Choosing operators to bound an observable: 4 electrons in 4 orbitals of BSi⁺ at 2.60 Å

BSi⁺, with its nuclei 2.60 Å apart along z. We keep 4 electrons in 4 localized RHF/cc-pVDZ orbitals, and freeze the other 14. Filled in the mean field: 1 = s(Si), 2 = πx(B–Si). Empty: 3 = py(Si), 4 = πx*(B–Si).

Let a_p and b_p remove an up and a down electron from orbital p, and E_pq = a_p†a_q + b_p†b_q. Then H = Σ h_pq E_pq + ½ Σ (pq|rs) (E_pq E_rs − δ_qr E_ps) is defined by these rounded integrals, with h_pq = h_qp and (pq|rs) = (qp|rs) = (rs|pq). Any others are set to zero. That can drop small repulsion integrals, apart from their mean field, which we add to h. With that and the rounding, this H is only a model of the active space. Energies are in millihartree.
h11 = −1801, h22 = −1357, h33 = −1440, h44 = −1150, h24 = 149
(11|11) = 421, (11|22) = 321, (11|33) = 379, (11|44) = 251, (22|22) = 300, (22|33) = 286, (22|44) = 281, (33|33) = 377, (33|44) = 227, (44|44) = 360
(12|12) = 56, (13|13) = 81, (14|14) = 25, (23|23) = 15, (24|24) = 93, (34|34) = 7
(11|24) = −81, (22|24) = −23, (33|24) = −68, (44|24) = 66
(12|14) = −36, (23|34) = −10

E₀ is the lowest energy of this finite-basis H for 4 electrons with total spin 0. ⟨H⟩ is linear in the moments γ_pq = ⟨E_pq⟩ and Γ(pq|rs) = ⟨E_pq E_rs⟩ − δ_qr γ_ps, the spin-free one- and two-electron reduced density matrices (RDMs). As H is real, we can take the state to be real, with γ_pq = γ_qp and Γ(pq|rs) = Γ(rs|pq) = Γ(qp|sr). Minimizing ⟨H⟩ over all values of the moments that meet a chosen set of necessary conditions is a semidefinite program, and gives a lower bound (the variational 2-RDM method, or bootstrap).

Our operators are the excitations E_pq, the triplet excitations M_pq = √6 b_p†a_q, the singlet pairs S_pq = b_q a_p + b_p a_q, the triplet pairs T_pq = √6 a_q a_p, the hole pairs S† and T†, and c_p = √2 a_p and c†. The square roots only clear fractions. Averaging a state over all directions of its spin leaves γ and Γ unchanged, so we always do so, for trial states too. Then γ and Γ determine the averages of our operators' products. Normal ordering gives
⟨M_pq†M_rs⟩ = 3δ_pr γ_qs − Γ(qp|rs) − 2Γ(qs|rp)
⟨S_pq†S_rs⟩ = Γ(pr|qs) + Γ(ps|qr)
For holes, add 2δ_pq w_rs + 2δ_rs w_pq − δ_ps w_rq − δ_rq w_ps to each Γ(pq|rs), where w = δ − γ.

The N-representability conditions that we impose are:
- Sum rules, two for the number of electrons and one for the total spin: Σ γ_pp = 4, Σ_r Γ(pq|rr) = 3γ_pq and Σ_r Γ(pr|rq) = 0.
- Box bounds: 0 ≤ γ_pp ≤ 2, 0 ≤ Γ(pp|qq) ≤ 4, and any other γ is within ±1 and Γ within ±2.
- ⟨A†A⟩ ≥ 0 for each single operator A above.
- The square O†O has ⟨O†O⟩ ≥ 0 for every real combination O of the operators in a chosen basis, so that their moment matrix ⟨A†B⟩ is positive semidefinite. It has a block for each type of operator, and the constant 1 counts as type E. Complete blocks give the P (S, T), Q (S†, T†) and G (E, M) conditions.

This H is small enough to diagonalize, so we do that first. To make a trial state, we take the main kets of the exact lowest state, and optimize and round their amplitudes. This trial state, which we don't normalize, gives an upper bound. In its kets, pq creates the singlet pair a_p†b_q† + a_q†b_p†, and pp creates a_p†b_p†.
ψ = 100|11 22⟩ − 42|11 44⟩ + 18|11 24⟩ − 13|22 33⟩ + 5|33 44⟩ − 2|24 33⟩
Its energy is U ≈ −4472.649, and its correlation energy, counted from its first ket, is 50. The orbitals hold 1.97, 1.66, 0.03 and 0.34 electrons. By the gap we mean U minus the lower bound, and by a gain or loss a rise or fall of the lower bound. We also solve with complete blocks beforehand, and use that bound and E₀ to judge our progress and decide when to stop.

We want to bound X = γ33 in the lowest state with this number and spin. It is the number of electrons in orbital 3, and is 0.032 in ψ. That lowest state has ⟨H⟩ ≤ U, so we add that to the conditions, and find the least and the greatest X that they allow. We start from 45 operators, and drop 21 that add little to the energy's bound. That gives this basis:
Block E: all but E11, E23, E32, E34 and E43
Block M: all but M11, M22, M33 and M44

We first find the interval that complete blocks allow, so that we can stop if ours gets nearly as narrow. At each step we look for single operators or groups of up to three that would rule out the solution at either end, and shortlist them by cheap estimates that use ψ. We try each candidate by solving for both ends again, and keep the one that narrows the interval most per operator. Those that we show or work through are picked afterwards: the winner, the best for each end and for the energy, and a sample that favours the better ones. We give each with the lowest eigenvalue that its block would have at each end's solution, and with what it would gain for the energy's own lower bound. The ends are rounded outwards, and their rises and falls follow from the rounded ends. Choices are made before rounding, and ties or very near ties are broken arbitrarily. Gains, losses and computed bounds follow from the rounded gaps, so a very small gain or loss shows as zero. Moments, matrix entries, weights and other diagnostics are each rounded from unrounded values, so they can disagree in the last digits, or show as zero when small. Numbers are computed in floating point unless they are called proved. Proved bounds are also rounded outwards, and the proof rounds U up. By the minimizer we mean the optimal moments, taken near their analytic centre if they aren't unique.

Step 1. Now 0.000 ≤ X ≤ 1.449, and the gap is 36.0. We try 11 candidates, and show 8.
The solution with the least X has γ24 = −0.050 (0.17 in ψ; coefficient 298 in ⟨H⟩, counting every term with this moment), Γ(22|22) = 1.39 (1.61 in ψ), γ22 = 1.529, γ44 = 0.50, Γ(22|24) = 0.243, Γ(22|44) = 0.18 and Γ(24|42) = 0.10. For O = S24† − 0.7 S22†,
⟨O†O⟩ = [2 − γ22 − γ44 + Γ(22|44) + Γ(24|42)] + 0.49[4 − 4γ22 + 2Γ(22|22)] − 1.4[2Γ(22|24) − 2γ24] = 0.25 + 0.33 − 0.82 = −0.24, against 0.042 in ψ.
add | eigenvalue at the least X | at the greatest | rise of the least X | fall of the greatest | gain for the energy
E23, E32, E34 | 0 | −1.0 | 0.000 | 0.132 | 0.1
M22 | −0.34 | −1.1 | 0.001 | 0.087 | 0.2
M33 | 0 | −2.2 | 0.000 | 0.113 | 0.2
M44 | −0.36 | −0.80 | 0.002 | 0.090 | 0.1
S22, S24, S44 | −0.23 | −0.28 | 0.002 | 0.173 | 15.5
S23, S34 | 0 | −1.2 | 0.000 | 0.133 | 0.2
S22†, S24† | −0.16 | 1.2 | 0.001 | 0.000 | 0.0
S23†, S34† | 0.47 | −0.60 | 0.000 | 0.062 | 0.0
We keep M33, which flips the spin in py(Si).

Step 2. Now 0.000 ≤ X ≤ 1.336, and the gap is 35.8. We try 10 candidates, and show 5.
The solution with the greatest X has Γ(22|22) = 0.15 (1.61 in ψ), Γ(44|44) = 0.01 (0.28 in ψ), Γ(22|24) = −0.02, Γ(22|44) = 0.08, Γ(24|24) = −0.25, Γ(24|42) = 0.08 and Γ(24|44) = −0.12. For O = S44 + 0.7 S22 + 0.4 S24,
⟨O†O⟩ = 2Γ(44|44) + 0.98Γ(22|22) + 0.16[Γ(22|44) + Γ(24|42)] + 2.8Γ(24|24) + 1.6Γ(24|44) + 1.12Γ(22|24) = 0.02 + 0.15 + 0.03 − 0.70 − 0.19 − 0.02 = −0.71, against 0.40 in ψ.
add | at the least | at the greatest | rise | fall | energy
M11 | 0 | −0.011 | 0.000 | 0.001 | 0.0
M44 | −0.36 | −0.11 | 0.002 | 0.002 | 0.1
S22, S24, S44 | −0.23 | −0.45 | 0.002 | 0.233 | 15.6
S22, S33, S44 | 0 | −0.63 | 0.000 | 0.043 | 5.0
S11†, S22†, S24† | −0.26 | 0.017 | 0.004 | 0.000 | 0.0
We keep S22, S24 and S44.

Step 3. Now 0.002 ≤ X ≤ 1.103, and the gap is 20.22. We try 12 candidates, and show 6.
The solution with the greatest X has γ33 = 1.10 (0.03 in ψ), γ11 = 1.90, Γ(11|11) = 1.90, Γ(13|13) = −0.29 and Γ(33|33) = 0.26. For O = S33† + 0.9 S11†,
⟨O†O⟩ = [4 − 4γ33 + 2Γ(33|33)] + 0.81[4 − 4γ11 + 2Γ(11|11)] + 3.6Γ(13|13) = 0.12 + 0.16 − 1.04 = −0.76, against 3.1 in ψ.
add | at the least | at the greatest | rise | fall | energy
S11, S33 | −0.044 | −0.33 | 0.001 | 0.024 | 7.23
S33 | −0.030 | −0.13 | 0.000 | 0.002 | 4.58
S11†, S22†, S24† | −0.089 | −0.025 | 0.002 | 0.000 | 0.00
S11†, S33† | 0.010 | −0.43 | 0.000 | 0.096 | 0.25
S11†, S33†, S44† | −0.0021 | −0.50 | 0.000 | 0.113 | 1.98
T23, T34 | −0.011 | 0.042 | 0.000 | 0.000 | 0.00
We keep S11† and S33†.

Step 4. Now 0.002 ≤ X ≤ 1.007, and the gap is 19.97. We try 15 candidates, and show 8.
The solution with the greatest X has γ33 = 1.01 (0.03 in ψ), γ11 = 1.945, γ22 = 0.63, Γ(11|11) = 1.95, Γ(12|12) = −0.26, Γ(13|13) = −0.10, Γ(22|22) = 0.16, Γ(23|23) = −0.25 and Γ(33|33) = 0.21. For O = S11† + 0.7 S33† + 0.4 S22†,
⟨O†O⟩ = [4 − 4γ11 + 2Γ(11|11)] + 0.49[4 − 4γ33 + 2Γ(33|33)] + 0.16[4 − 4γ22 + 2Γ(22|22)] + 2.8Γ(13|13) + 1.6Γ(12|12) + 1.12Γ(23|23) = 0.12 + 0.19 + 0.29 − 0.28 − 0.42 − 0.28 = −0.38, against 1.4 in ψ.
add | at the least | at the greatest | rise | fall | energy
E23, E32, E34 | 0 | −0.023 | 0.000 | 0.001 | 0.21
E23, E43 | −0.0080 | 0 | 0.000 | 0.000 | 0.00
S11 | −0.0017 | −0.020 | 0.000 | 0.002 | 0.27
S22† | −0.0025 | −0.24 | 0.000 | 0.035 | 3.50
S22†, S24† | −0.093 | −0.24 | 0.003 | 0.125 | 11.42
S22†, S24†, S44† | −0.16 | −0.36 | 0.009 | 0.347 | 16.52
S22†, S44† | −0.16 | −0.33 | 0.003 | 0.055 | 9.04
S24† | −0.021 | −0.082 | 0.000 | 0.032 | 4.08
We keep S22†, S24† and S44†.

Step 5. Now 0.011 ≤ X ≤ 0.660, and the gap is 3.45. We try 10 candidates, and show 8.
The solution with the greatest X has Γ(34|34) = −0.31 (0.00 in ψ; coefficient 7 in ⟨H⟩), Γ(22|22) = 0.55 (1.61 in ψ), Γ(23|23) = −0.23 (0.00 in ψ; coefficient 15 in ⟨H⟩), Γ(24|24) = −0.22, Γ(33|33) = 0.18 and Γ(44|44) = 0.17. For O = S33 + S44 + 0.6 S22,
⟨O†O⟩ = 2Γ(33|33) + 2Γ(44|44) + 0.72Γ(22|22) + 4Γ(34|34) + 2.4Γ(23|23) + 2.4Γ(24|24) = 0.36 + 0.34 + 0.40 − 1.24 − 0.55 − 0.53 = −1.22, against 0.17 in ψ.
add | at the least | at the greatest | rise | fall | energy
E23, E32, E34 | −0.0035 | −0.024 | 0.000 | 0.003 | 0.05
E23, E32, E43 | −0.0018 | 0 | 0.000 | 0.000 | 0.00
E32, E34, E43 | 0 | −0.090 | 0.000 | 0.012 | 0.00
M11 | −0.0017 | −0.023 | 0.000 | 0.039 | 0.31
M44 | −0.0034 | −0.11 | 0.000 | 0.003 | 0.12
S11 | −0.00054 | −0.000003 | 0.000 | 0.000 | 0.01
S33 | −0.090 | −0.62 | 0.003 | 0.312 | 1.48
S12†, S14† | 0 | −0.020 | 0.000 | 0.051 | 0.23
We keep S33, which takes a singlet pair from py(Si).

Step 6. Now 0.014 ≤ X ≤ 0.348, and the gap is 1.968. We try 8 candidates, and show 5.
The solution with the greatest X has Γ(11|33) = 0.63 (0.00 in ψ) and Γ(23|34) = 0.20 (0.00 in ψ; coefficient −20 in ⟨H⟩). For A = M11, B = M24, C = M33 and D = M42,
⟨A†A⟩ = 3γ11 − 3Γ(11|11) = 0
⟨A†B⟩ = −Γ(11|24) − 2Γ(12|41) = −0.062, ⟨B†B⟩ = 3γ44 − 2Γ(22|44) − Γ(24|42) = 0.814
⟨A†C⟩ = −Γ(11|33) − 2Γ(13|31) = 0.018, ⟨B†C⟩ = −2Γ(23|34) − Γ(24|33) = −0.595, ⟨C†C⟩ = 3γ33 − 3Γ(33|33) = 0.517
⟨A†D⟩ = −Γ(11|24) − 2Γ(12|41) = −0.06, ⟨B†D⟩ = −3Γ(24|24) = 1.31, ⟨C†D⟩ = −2Γ(23|34) − Γ(24|33) = −0.60, ⟨D†D⟩ = 3γ22 − 2Γ(22|44) − Γ(24|42) = 3.76
So O = A + 0.7B + 0.6C − 0.1D has ⟨O†O⟩ = −0.042, against 0.18 in ψ.
add | at the least | at the greatest | rise | fall | energy
E23, E32, E43 | −0.0010 | 0 | 0.000 | 0.000 | 0.000
M11 | −0.0047 | −0.025 | 0.001 | 0.075 | 0.802
M22 | −0.0043 | −0.029 | 0.000 | 0.010 | 0.059
S11 | −0.022 | −0.036 | 0.003 | 0.029 | 0.240
S12†, S14† | −0.0035 | −0.024 | 0.000 | 0.068 | 0.349
We keep M11, which flips the spin in s(Si).

Step 7. Now 0.015 ≤ X ≤ 0.273, and the gap is 1.166. We try 8 candidates, and show 7.
The solution with the greatest X has Γ(11|24) = 0.49 (0.33 in ψ; coefficient −162 in ⟨H⟩) and Γ(14|41) = −0.315 (−0.331 in ψ; coefficient 25 in ⟨H⟩). For A = M11, B = M44, C = M24 and D = M42,
⟨A†A⟩ = 3γ11 − 3Γ(11|11) = 0.0038
⟨A†B⟩ = −Γ(11|44) − 2Γ(14|41) = −0.046, ⟨B†B⟩ = 3γ44 − 3Γ(44|44) = 0.39
⟨A†C⟩ = −Γ(11|24) − 2Γ(12|41) = −0.048, ⟨B†C⟩ = −3Γ(24|44) = 0.313, ⟨C†C⟩ = 3γ44 − 2Γ(22|44) − Γ(24|42) = 0.90
⟨A†D⟩ = −Γ(11|24) − 2Γ(12|41) = −0.048, ⟨B†D⟩ = 3γ24 − 3Γ(24|44) = 1.03, ⟨C†D⟩ = −3Γ(24|24) = 1.52, ⟨D†D⟩ = 3γ22 − 2Γ(22|44) − Γ(24|42) = 4.04
So O = A + 0.3B + 0.2C − 0.13D has ⟨O†O⟩ = −0.013, against 0.0003 in ψ.
add | at the least | at the greatest | rise | fall | energy
E23, E34, E43 | −0.0019 | 0 | 0.000 | 0.000 | 0.000
E32, E34, E43 | −0.0023 | 0 | 0.000 | 0.000 | 0.000
M44 | −0.0087 | −0.024 | 0.001 | 0.058 | 0.337
M22 | −0.017 | −0.048 | 0.001 | 0.058 | 0.337
S11 | −0.022 | −0.032 | 0.004 | 0.030 | 0.216
S23, S34 | 0 | −0.062 | 0.000 | 0.002 | 0.000
S12†, S14† | −0.00070 | −0.016 | 0.000 | 0.027 | 0.025
We keep M44, which flips the spin in πx*(B–Si).

Step 8. Now 0.016 ≤ X ≤ 0.215, and the gap is 0.829. We try 4 candidates.
The solution with the least X has Γ(23|23) = −0.122 (0.00 in ψ; coefficient 15 in ⟨H⟩), Γ(33|33) = 0.016 (0.032 in ψ), Γ(11|11) = 1.98, Γ(12|12) = 0.03, Γ(13|13) = −0.183 and Γ(22|22) = 1.61. For O = S33 + 0.1 S11 + 0.1 S22,
⟨O†O⟩ = 2Γ(33|33) + 0.02Γ(11|11) + 0.02Γ(22|22) + 0.4Γ(13|13) + 0.4Γ(23|23) + 0.04Γ(12|12) = 0.0320 + 0.0396 + 0.0322 − 0.0732 − 0.0488 + 0.0012 = −0.0170, against 0.035 in ψ.
add | at the least | at the greatest | rise | fall | energy
E23, E32 | −0.00091 | 0 | 0.000 | 0.000 | 0.000
E23, E32, E34 | −0.0010 | 0 | 0.000 | 0.000 | 0.000
S11 | −0.027 | −0.029 | 0.005 | 0.030 | 0.297
S12†, S14† | 0 | −0.016 | 0.000 | 0.014 | 0.000
We keep S11, which takes a singlet pair from s(Si).

Step 9. Now 0.021 ≤ X ≤ 0.185, and the gap is 0.532. We try 1 candidate.
The solution with the greatest X has Γ(11|22) = 2.96 (3.27 in ψ) and Γ(11|24) = 0.44 (0.33 in ψ; coefficient −162 in ⟨H⟩). For A = S14† and B = S12†,
⟨A†A⟩ = 2 − γ11 − γ44 + Γ(11|44) + Γ(14|41) = 0.007
⟨A†B⟩ = −γ24 + Γ(11|24) + Γ(12|41) = 0.032, ⟨B†B⟩ = 2 − γ11 − γ22 + Γ(11|22) + Γ(12|21) = 0.031
So O = A − 0.7B has ⟨O†O⟩ = −0.023, against 0.033 in ψ.
add | at the least | at the greatest | rise | fall | energy
S12†, S14† | 0 | −0.015 | 0.000 | 0.013 | 0.000
We keep S12† and S14†.

We have added 15 operators. We stop here, because little is left to gain in this way. A greedy search for the energy's bound, in which we allow larger groups, would have added M11, M22, M33, S11, S22, S24, S33, S44, S11†, S22†, S24†, S33† and S44† instead.
basis | least X | greatest X | energy's gap
chosen for X | 0.021 | 0.172 | 0.532
chosen for the energy | 0.021 | 0.185 | 0.532
complete | 0.021 | 0.172 | 0.532

For a proof, we bound H + fX from below with our basis, where 1/|f| is about the multiplier of the energy condition at each end. The certificates, rounded to rational numbers and verified in exact arithmetic, prove that in every state with this number and spin:
⟨H⟩ + 82X ≥ −4470.893, so ⟨H⟩ ≤ −4472.648 gives X ≥ 0.021.
⟨H⟩ − 6.7X ≥ −4473.800, so ⟨H⟩ ≤ −4472.648 gives X ≤ 0.172.
So we have proved 0.021 ≤ X ≤ 0.172 in the lowest state of this H with this number and spin. The exact state from our earlier diagonalization has X ≈ 0.033.